Width of the third band of the optical superlattice −5 cos 4x − 8 cos 6x

An atom on the infinite line has H = −d²/dx² + V with V = −5 cos 4x − 8 cos 6x, of period π, in recoil units. Bound the width of band 3, counting the lowest as 1.

Bounds are rounded outwards (lower ones down, upper ones up). Percentages, and bounds on the width for this V, come from the printed numbers.

V is even, so by Floquet theory gap n lies between the levels aₙ and bₙ that grow out of cos nx and sin nx. Band 3 runs from max(a₂, b₂) to min(a₃, b₃), and bounding all four as below shows that these are b₂ and a₃. Adding the amplitudes gives V ≥ v = −13.

b₂ is the lowest level among sin 2x, sin 4x, sin 6x, …, where
V sin 2x = 2.5 sin 2x + 4 sin 4x − 2.5 sin 6x − 4 sin 8x
V sin 4x = 4 sin 2x − 2.5 sin 8x − 4 sin 10x
V sin 6x = −2.5 sin 2x − 2.5 sin 10x − 4 sin 12x
V sin 8x = −4 sin 2x − 2.5 sin 4x − 2.5 sin 12x − 4 sin 14x
V sin 10x = −4 sin 4x − 2.5 sin 6x − 2.5 sin 14x − 4 sin 16x
Twice the mean of f(H − E)g, for f and g up to sin 10x, is the matrix

  [6.5 − E, 4, −2.5, −4, 0]
  [4, 16 − E, 0, −2.5, −4]
  [−2.5, 0, 36 − E, 0, −2.5]
  [−4, −2.5, 0, 64 − E, 0]
  [0, −4, −2.5, 0, 100 − E]

At E = 4.7041 its pivots in Gaussian elimination (exact in sign) are 1.80, 2.39, 14.8, 4.77 and −0.0773. As one is negative, min–max gives b₂ < 4.7041. On the omitted waves H − E ≥ q² + v − E, where q ≥ 12 is the wave number. So the Schur complement is at least the matrix minus Σ uuᵀ/(q² + v − E), with u each wave's column of couplings. For the lower bound take E = 4.7025:

omitted | u | denominator
sin 12x | (0, 0, −4, −2.5, 0) | 144 − 13 − 4.7025 = 126.2975
sin 14x | (0, 0, 0, −4, −2.5) | 196 − 13 − 4.7025 = 178.2975
sin 16x | (0, 0, 0, 0, −4) | 256 − 13 − 4.7025 = 238.2975

The entries that change are
(3, 3): 31.2975 − 16/126.2975 ≈ 31.170815
(3, 4): 0 − 10/126.2975 ≈ −0.079178
(4, 4): 59.2975 − 6.25/126.2975 − 16/178.2975 ≈ 59.158276
(4, 5): 0 − 10/178.2975 ≈ −0.056086
(5, 5): 95.2975 − 6.25/178.2975 − 16/238.2975 ≈ 95.195303

The pivots become 1.80, 2.40, 14.8, 4.71 and 0.0440. As none is negative, b₂ ≥ 4.7025.

a₃ is the second level among cos x, cos 3x, cos 5x, …, where
V cos x = −2.5 cos 3x − 6.5 cos 5x − 4 cos 7x
V cos 3x = −2.5 cos x − 4 cos 3x − 2.5 cos 7x − 4 cos 9x
V cos 5x = −6.5 cos x − 2.5 cos 9x − 4 cos 11x
V cos 7x = −4 cos x − 2.5 cos 3x − 2.5 cos 11x − 4 cos 13x
V cos 9x = −4 cos 3x − 2.5 cos 5x − 2.5 cos 13x − 4 cos 15x
Up to cos 9x the matrix is

  [1 − E, −2.5, −6.5, −4, 0]
  [−2.5, 5 − E, 0, −2.5, −4]
  [−6.5, 0, 25 − E, 0, −2.5]
  [−4, −2.5, 0, 49 − E, 0]
  [0, −4, −2.5, 0, 81 − E]

At E = 5.7021 its pivots are −4.70, 0.627, 9.24, 40.2 and −0.00563. As two are negative, a₃ < 5.7021. For the lower bound take E = 5.7:

omitted | u | denominator
cos 11x | (0, 0, −4, −2.5, 0) | 121 − 13 − 5.7 = 102.3
cos 13x | (0, 0, 0, −4, −2.5) | 169 − 13 − 5.7 = 150.3
cos 15x | (0, 0, 0, 0, −4) | 225 − 13 − 5.7 = 206.3

The entries that change are
(3, 3): 19.3 − 16/102.3 ≈ 19.14360
(3, 4): 0 − 10/102.3 ≈ −0.09775
(4, 4): 43.3 − 6.25/102.3 − 16/150.3 ≈ 43.13245
(4, 5): 0 − 10/150.3 ≈ −0.06653
(5, 5): 75.3 − 6.25/150.3 − 16/206.3 ≈ 75.18086

The pivots become −4.70, 0.630, 9.15, 40.2 and 0.0414. As only one is negative, a₃ ≥ 5.7.

So 0.9959 ≤ a₃ − b₂ ≤ 0.9996. With other numbers of waves in each sector:

waves | b₂ | a₃ | uncertainty/width | time
2 | [4.53, 5.05] | [5.26, 6.21] | 147% | 6 ms
3 | [4.66, 4.87] | [5.65, 5.89] | 45% | 4 ms
4 | [4.700, 4.718] | [5.66, 5.86] | 22% | 2 ms
5 | [4.7025, 4.7041] | [5.7000, 5.7021] | 0.37% | 2 ms
6 | [4.70264, 4.70282] | [5.70027, 5.70069] | 0.060% | 2 ms
7 | [4.7026515, 4.7026588] | [5.70030, 5.70045] | 0.016% | 2 ms
8 | [4.70265189, 4.70265261] | [5.70030918, 5.70030979] | 0.00013% | 2 ms

The width therefore lies in [0.99765657, 0.99765790], about 20% of the free value 9 − 4. Against a₃ ≈ 5.700309, the upper bound from five waves, 5.702089, is 0.001780 too high and the lower one, 5.700086, is 0.000223 too low. Using the smallest denominator throughout would leave it 0.000509 too low. Aronszajn's projection of V − v on the same waves leaves it 0.000191 too low.

A band's Wannier function is centred on x = 0 if its two edges have the same parity, and on π/2 otherwise (Kohn, Zak). Certified with up to 24 waves, and rounded outwards:

band | bottom | top | centre
1 | a₀ ≥ −2.17 | a₁ ≤ −2.00 | 0
2 | b₁ ≥ 0.15 | a₂ ≤ 0.70 | π/2
3 | b₂ ≥ 4.70 | a₃ ≤ 5.71 | π/2
4 | b₃ ≥ 12.98 | b₄ ≤ 16.96 | 0
5 | a₄ ≥ 17.35 | b₅ ≤ 24.82 | π/2

Changing one amplitude:

amplitude of cos 6x | width of band 3
8 | [0.997, 0.998]
0 | [3.25, 3.26]
−4 | [1.81, 1.82]
−8 | [0.997, 0.998]
−16 | [0.321, 0.322]
−24 | [0.113, 0.114]